Frustrating spins 1/2 and 5/2 on a 7-site fragment of the face-centred cubic lattice

Sites 1…6 have spin s = 1/2; site 7 has spin s = 5/2. H = Σ J Sᵢ·Sⱼ over 12 bonds:
J = 4 on 3–7, 4–7, 6–7
J = 1 on 1–3, 1–4, 2–4, 2–6, 3–5, 5–6
J = x on 3–4, 3–6, 4–6
As x rises from 0, bound the first point x* at which the ground state's total spin changes.

Bounds are rounded outwards (lower ones down, upper ones up), and the intercepts and slopes of the states' lines are rounded up.

Write H = A + xB. For x ≤ 0, Lieb–Mattis applies to the sublattices {1,2,5,7} and {3,4,6}, of spins 3×1/2 + 5/2 = 4 and 3×1/2 = 3/2, so S = 5/2. Let E be the lowest energy with S = 5/2, and F that of the other 5 sectors. Certified diagonalization (<0.1 s) gives, at x = 0:
S | multiplets | energy ≥ | slope ⟨B⟩ ≤
1/2 | 6 | −20.518 | 0.749
3/2 | 15 | −21.330 | 0.748
5/2 | 20 | −21.984 | 0.748
7/2 | 15 | −12.968 | 0.750
9/2 | 6 | −0.182 | 0.751
11/2 | 1 | 16.499 | 0.751

Split B into solvable pieces, with S(…) summing spins:
  0.5 S(3,4,6)² ≥ 0.5×(1/2)×(3/2) = 0.375
Subtract the squares' s(s+1) terms, 1.5×0.75 = 1.125. So B ≥ 0.375 − 1.125 = −0.75. By Weyl, F ≥ −21.33 − 0.75x while E's state at x = 0 gives E ≤ −21.983 + 0.748x, so x* ≥ 0.653/1.498 ≥ 0.435.

E and F are concave, so they lie above their chords and below their states' lines ⟨A⟩ + x⟨B⟩. The spin holds while one of E's lines is under F's chords, and has changed once one of F's lines is under E's chords.
x = 2: E ≥ −20.491 with line −21.982 + 0.746x, and F ≥ −19.837 (S = 3/2) with line −21.328 + 0.746x.
  [0, 2] is safe: at worst, where two of E's lines meet at 0.001/0.002, −21.609 < −20.957.

So S = 5/2 for every x up to 2, and x* is larger, if it exists. Classical spins start to cant near 7.17. Further diagonalization finds a ground state with S = 5/2 at x = 3, 5 and 10.